²¹Ne in the d5/2–s1/2–d3/2 shell model with pairing and quadrupole forces, spin 1/2

²¹Ne is modelled as two protons and three neutrons outside an inert ¹⁶O core, in the finite basis of the orbits 0d5/2, 1s1/2 and 0d3/2 at ε = 0, 0.9 and 5.1 MeV. They interact only through isovector pairing of time-reversed states, with G = 0.5 MeV (so that a J = 0 pair in one orbit gains (j + ½)G), and the force −0.2 MeV·(r₁r₂/b²)² P₂(cos θ₁₂) between distinct nucleons, for oscillator orbitals of length b. Bound E, the lowest of the 199 levels with spin I = 1/2.

Bounds are rounded outwards (lower ones down, upper ones up). Gaps come from the printed numbers.

Diagonal elements of the interaction V, in MeV:
d5/2–d5/2, J = 0…5: −2.06, −0.37, −0.06, 0.23, 0.28, −0.20
d5/2–s1/2, J = 2, 3: 0.08, −0.40 (T = 0) and −0.08, 0.40 (T = 1)
d5/2–d3/2, J = 1…4: −0.43, 0.15, 0.22, −0.20 (T = 0) and −0.35, −0.04, 0.40, −0.08 (T = 1)
s1/2–s1/2, J = 0, 1: −0.50, 0
s1/2–d3/2, J = 1, 2: −0.40, −0.08 (T = 0) and 0.40, 0.08 (T = 1)
d3/2–d3/2, J = 0…3: −1.49, −0.10, 0.29, −0.10
Between J = 0 pairs in d5/2, s1/2, d3/2, V ≈ [−2.06, −1.56, −1.40; −1.56, −0.50, −1.27; −1.40, −1.27, −1.49].

Average over all determinants of protons (d5/2)², neutrons (d5/2)³. Pair counts times means of the unrounded V, isospin 0 then 1, are 3.5·(−0.080) + 6.5·0.012 for d5/2–d5/2. With Σε = 0, this centroid, taken without regard to spin, is −0.20.

H is the sum over 10 pairs of V + (ε₁ + ε₂)/4, whose lowest eigenvalues, with their (J, T), are at least −3.635 (0, 1), −0.798 (1, 0), −0.679 (3, 0) and −0.510 (2, 1). So E ≥ 10·(−3.635) ≥ −36.35. By Sasaki's bound one pair state holds at most (5 − 1)/2 = 2 pairs, so filling the multiplets gives E ≥ 6·(−3.635) + 4·(−0.798) ≥ −25.01.

Minimizing ⟨H⟩ over two-body density matrices that obey necessary conditions gives a lower bound. Coupled to good angular momentum, the matrix has 63 entries, with ⟨I²⟩ = 3/4 and ⟨T²⟩ ≥ 3/4. D, Q and G require ⟨O†O⟩ ≥ 0 for O = aa, a†a† and a†a, and T1 and T2 require ⟨O†O + OO†⟩ ≥ 0 for a†a†a† and a†a†a, in blocks labelled by the rank and isospin of O. Where a row's optimum clearly violates a block not yet imposed, one is named.
conditions | blocks, largest size | E ≥ | gap | violated eigenvalue | time
D | 10, 5 | −24.78 | 370% | G(1, 0): −0.96 | 40 ms
DQ | 20, 5 | −24.78 | 370% | G(1, 0): −0.96 | 60 ms
DG | 22, 8 | −10.29 | 93% | T2(3/2, 1/2): −0.072 | 0.1 s
DQG | 32, 8 | −10.29 | 93% | T2(3/2, 1/2): −0.072 | 0.1 s
+T1 | 45, 22 | −10.29 | 93% | T2(3/2, 1/2): −0.072 | 0.2 s
+T2 | 60, 66 | −8.72 | 63% | – | 1 s
From above, diagonalization (1,935 states, 0.2 s) gives −5.43. So −8.72 ≤ E ≤ −5.43 MeV, with the lower bound from the +T2 row, whose own certificate isn't printed. Gaps to that upper bound are shares of 5.23 MeV, the trial state's gain below the centroid.

In the trial state, the DQG certificate's squares make up its gap of 4.86 MeV (G 63%, D 37%). Of its 12 G blocks, these matter most. Listed, from unrounded values, are the lowest eigenvalue at the DQ optimum, the MeV lost if the block is dropped, its squares' value in the trial state, and the main transitions in its leading square.
block | eigenvalue | loss | value | transitions
(3, 0) | −0.54 | 0.97 | 0.88 | 46% d3/2→d5/2, 25% d5/2→d5/2, 12% s1/2→d5/2
(1, 0) | −0.96 | 0.73 | 0.88 | 60% d3/2→d3/2, 18% d3/2→d5/2, 14% d5/2→d5/2
(5, 0) | −0.27 | 0.36 | 0.11 | 100% d5/2→d5/2
(2, 0) | −0.54 | 0.31 | 0.47 | 51% d3/2→s1/2, 36% d3/2→d5/2, 8% s1/2→d3/2
(1, 1) | −0.28 | 0.15 | 0.70 | 65% d3/2→d5/2, 16% s1/2→s1/2, 11% d5/2→d5/2
(4, 0) | −0.23 | 0.013 | 0.04 | 91% d3/2→d5/2, 9% d5/2→d3/2

The orbits' occupations (uncertified), and the number of pairs in the fullest J = 0 isotriplet:
optimum | d5/2 | s1/2 | d3/2 | pairs
DQ | 3.16 | 1.28 | 0.56 | 6.90
DQG | 3.74 | 1.03 | 0.23 | 2.54
+T1 | 3.74 | 1.03 | 0.23 | 2.54
+T2 | 4.00 | 0.81 | 0.19 | 2.27
diagonalization | 3.58 | 1.31 | 0.11 | 2.00

With ⟨H⟩ ≤ −5.43 added, the last rung proves that the lowest state has, on average, 1.77 to 5.00 nucleons in d5/2, 0.00 to 3.00 in s1/2 and 0.00 to 1.28 in d3/2.